A lower bound from overlapping impurity models for a truncated tetrahedron in the Hubbard model

The 12 sites have one orbital each, and the 18 bonds are 1–2–…–12, 1–3, 1–10, 2–7, 4–12, 5–12, 6–8 and 9–11. The Hamiltonian is H = −t Σ hᵢⱼ + U Σ nᵢ↑nᵢ↓, where hᵢⱼ = Σσ (c†ᵢσ cⱼσ + h.c.) hops along a bond. Here t = 1 and U = 3, so energies are in units of t.

We bound E₀, the lowest energy of this finite lattice model with 10 electrons, by writing H as small impurity models plus free electrons.

Bounds are rounded outwards (lower ones down, upper ones up, after a tiny safety margin that can shift even round values). Gaps and their percentages come from the printed numbers.

The one-electron levels are −3, −2 (three times), 0 (twice), 1 (three times) and 2 (three times), so 10 free electrons leave an open shell, with two in the two orbitals at 0. The best determinant found, with Sᶻ = 1, gives −11.999 and a Lanczos vector of spin 1 over 627,264 determinants gives E₀ ≤ −13.136. The difference, 1.137, serves as the correlation energy.

Let P be the spin-summed density matrix of free electrons at a temperature τ. For τ = 0.5, the best of seven tried for single sites, the chemical potential is −0.20 and the occupations, each rounded from its full value, are 1.99, 1.95 (×3), 0.80 (×2), 0.17 (×3) and 0.02 (×3). In P, site i is tied to just one other orbital, its bath fᵢ ∝ Σ Pᵢⱼcⱼ over j ≠ i. Since 3n↑n↓ = 1.5(n − 1)² + 1.5(n − 1), we take from H, for each site, the two-orbital piece 1.5(nᵢ − 1)² − vΣσ(c†ᵢσfᵢσ + h.c.) + a(nᵢ − 1) + b(Σσ f†ᵢσfᵢσ − 1), with fᵢ normalized. What remains has no interaction, and the lowest energies of all the parts add up to a lower bound, although the fᵢ overlap. A piece's lowest energy is taken over all electron numbers. Below, fᵢ is row i of 100P, rounded and without its smallest entries, for the first of the equivalent sites; v, a and b are tuned; and the slack is the piece's mean in the symmetry-averaged trial state less its bound.

sites | fᵢ ∝ | v | a | b | energy ≥ | slack
1, 2, 3, 4, 5, 6, 7, 8, 9, 10, 11, 12 | 49c₂ + 49c₃ + 44c₁₀ − 11c₈ − 11c₁₂ − 4c₅ − 4c₆ | 0.6 | 0.52 | −0.2 | −0.7235 | 0.162

The 12 pieces add up to at least −8.682. H's one-body matrix less theirs has eigenvalues e = −1.5572, −0.5485 (twice), −0.5445 (three times), −0.3475 (three times) and 0.4967 (three times), and the remainder is Σ e(n − 1) over those orbitals, plus (U/2)(10 − 12) = −3. With 10 electrons Σ e(n − 1) is at least −3.647, so E₀ ≥ −3 − 3.647 − 8.682 = −15.329. The 12 pieces' slacks add up to 1.944, which is 89% of the 2.193 between this and the upper bound.

With P unrounded, τ sets how far the baths reach. A piece can also be a bond with its baths (orthogonalized to it and each other), any one-body terms and tuned shares of U. Each bound is found and verified in about 0.04 s for sites and 0.2 s for bonds, and gaps are shares of the correlation energy.

τ | neighbours' share of Σ Pᵢⱼ², i ≠ j | E₀ ≥ from 12 sites | gap | E₀ ≥ from 18 bonds | gap
0.1 | 93% | −15.483 | 206% | −14.111 | 86%
0.2 | 93% | −15.437 | 202% | −14.094 | 84%
0.3 | 94% | −15.317 | 192% | −14.036 | 79%
0.5 | 96% | −15.305 | 191% | −13.934 | 70%
0.7 | 98% | −15.336 | 193% | −13.885 | 66%
1 | 99% | −15.388 | 198% | −13.858 | 64%
2 | 99.8% | −15.566 | 214% | −13.974 | 74%

At τ = 1, the 28 connected triples with their baths (up to six orbitals, 9.7 s) give E₀ ≥ −13.580, a gap of 39%. Without baths, the bounds and gaps are −18.001 (428%) for sites, −17.197 (357%) for bonds, −15.895 (243%) for triples and −14.895 (155%) for connected sets of four. At best, −13.580 ≤ E₀ ≤ −13.136. At other U, the best of those temperatures give:

U | best determinant | E₀ ≤ | τ | E₀ ≥ from sites | gap | τ | E₀ ≥ from bonds | gap
0.5 | −16.9999 | −17.0316 | 0.7 | −17.4867 | 1436% | 1 | −17.1523 | 381%
1 | −15.999 | −16.126 | 0.7 | −16.973 | 667% | 0.7 | −16.394 | 211%
2 | −13.999 | −14.506 | 0.7 | −16.015 | 298% | 0.7 | −14.985 | 94%
4 | −10.057 | −12.006 | 0.5 | −14.633 | 135% | 1 | −13.001 | 51%
8 | −6.670 | −9.295 | 2 | −13.079 | 144% | 2 | −11.202 | 73%